A one-dimensional mixture of one Bose gas and two Fermi gases with contact repulsion

Spinless particles fill an infinite line, with ħ = 1, total density 1 and pair potentials λc δ(x − x′). We bound the ground-state energy per particle, E, at λ = 0.02, 0.1, 0.5 and 5.

Species | Density | Mass | c with A | c with B | c with C
A (boson) | 0.2 | 1 | 4 | 1 | 1
B (fermion) | 0.1 | 1.25 | 1 | – | 2
C (fermion) | 0.7 | 1 | 1 | 2 | –

Bounds on E and e(γ) are rounded outwards (lower ones down, upper ones up). Gaps come from the printed numbers.

A Lieb–Liniger gas of density n, inverse mass μ and coupling g has the energy density μn³e(γ)/2, with γ = g/(μn). Here e rises from γ at weak coupling to π²/3, and is enclosed from its integral equation, at the unrounded γ. The lowest state of any symmetry is bosonic, so this is a lower bound for any set of species that share μ and g. Split H into such pieces, where the μ's of those that hold a species add to at most its 1/mass, and the g's of those that hold a pair to at most its λc. The pieces' energies add to a lower bound. Like fermions never meet, so their coupling counts as ∞.

λ | Piece | n | μ | g | γ | e(γ) ≥ | Energy
0.02 | ABC | 1 | 0.0033 | 0.02 | 6.06 | 1.9267 | 0.00318
0.02 | BC | 0.8 | 0.0013 | 0.02 | 19.2 | 2.7050 | 0.00090
0.02 | A | 0.2 | 0.9967 | 0.06 | 0.301 | 0.23674 | 0.00094
0.02 | B | 0.1 | 0.7954 | ∞ | ∞ | 3.2898 | 0.00131
0.02 | C | 0.7 | 0.9954 | ∞ | ∞ | 3.2898 | 0.56161
So E ≥ 0.5679.
0.1 | ABC | 1 | 0.016 | 0.1 | 6.25 | 1.9516 | 0.01561
0.1 | BC | 0.8 | 0.0064 | 0.1 | 19.5 | 2.7126 | 0.00444
0.1 | A | 0.2 | 0.984 | 0.3 | 1.52 | 0.87217 | 0.00343
0.1 | B | 0.1 | 0.7776 | ∞ | ∞ | 3.2898 | 0.00128
0.1 | C | 0.7 | 0.9776 | ∞ | ∞ | 3.2898 | 0.55156
So E ≥ 0.5763.
0.5 | ABC | 1 | 0.082 | 0.5 | 6.10 | 1.931 | 0.0792
0.5 | BC | 0.8 | 0.032 | 0.5 | 19.5 | 2.712 | 0.0222
0.5 | A | 0.2 | 0.918 | 1.5 | 8.17 | 2.162 | 0.0079
0.5 | B | 0.1 | 0.686 | ∞ | ∞ | 3.289 | 0.0011
0.5 | C | 0.7 | 0.886 | ∞ | ∞ | 3.289 | 0.4998
So E ≥ 0.610.
5 | ABC | 1 | 0.63 | 5 | 7.94 | 2.140 | 0.674
5 | BC | 0.8 | 0.17 | 5 | 36.8 | 2.960 | 0.129
5 | A | 0.2 | 0.37 | 15 | 203 | 3.225 | 0.005
5 | C | 0.7 | 0.2 | ∞ | ∞ | 3.289 | 0.113
So E ≥ 0.92.

From above, a group of species shares one Lieb–Liniger wavefunction, with μ averaged over its particles and g over its pairs. Groups that overlap are independent, and add the mean field λc n n′ for each two of their species. Separate domains divide the line; n is then the density inside one, and its energy is weighted by its share.

λ | Group | Domain (share) | n | μ | g | γ | e(γ) ≤ | Energy
0.02 | A | 1 (1) | 0.2 | 1 | 0.08 | 0.400 | 0.3030 | 0.00121
0.02 | B | 1 (1) | 0.1 | 0.8 | ∞ | ∞ | 3.290 | 0.00132
0.02 | C | 1 (1) | 0.7 | 1 | ∞ | ∞ | 3.290 | 0.56424
Mean field adds 0.00600, so E ≤ 0.5728.
0.1 | A | 1 (1) | 0.2 | 1 | 0.4 | 2.00 | 1.051 | 0.00420
0.1 | B | 1 (1) | 0.1 | 0.8 | ∞ | ∞ | 3.290 | 0.00132
0.1 | C | 1 (1) | 0.7 | 1 | ∞ | ∞ | 3.290 | 0.56424
Mean field adds 0.03000, so E ≤ 0.5998.
0.5 | A | 1 (1) | 0.2 | 1 | 2 | 10.0 | 2.311 | 0.0092
0.5 | B | 1 (1) | 0.1 | 0.8 | ∞ | ∞ | 3.290 | 0.0013
0.5 | C | 1 (1) | 0.7 | 1 | ∞ | ∞ | 3.290 | 0.5642
Mean field adds 0.1500, so E ≤ 0.725.
5 | A | 1 (0.18) | 10/9 | 1 | 20 | 18.0 | 2.672 | 0.330
5 | B | 2 (0.1) | 1 | 0.8 | ∞ | ∞ | 3.290 | 0.132
5 | C | 3 (0.72) | 35/36 | 1 | ∞ | ∞ | 3.290 | 1.088
So E ≤ 1.55.

Method | λ = 0.02 | λ = 0.1 | λ = 0.5 | λ = 5
E ≥, pieces of one species (0.02 s per λ) | 0.5667 | 0.5697 | 0.574 | 0.57
E ≥, pieces of up to two species (0.05 s) | 0.5675 | 0.5748 | 0.602 | 0.81
E ≥, pieces of up to three species (0.06 s) | 0.5679 | 0.5763 | 0.610 | 0.92
E ≤, all independent | 0.5728 | 0.5998 | 0.725 | 2.08
E ≤, one group | 1.6121 | 1.6121 | 1.613 | 1.62
E ≤, all apart | 0.9226 | 1.0426 | 1.263 | 1.55
E ≤, best grouping | 0.5728 | 0.5998 | 0.725 | 1.55
best gap/upper bound | 0.86% | 3.9% | 16% | 41%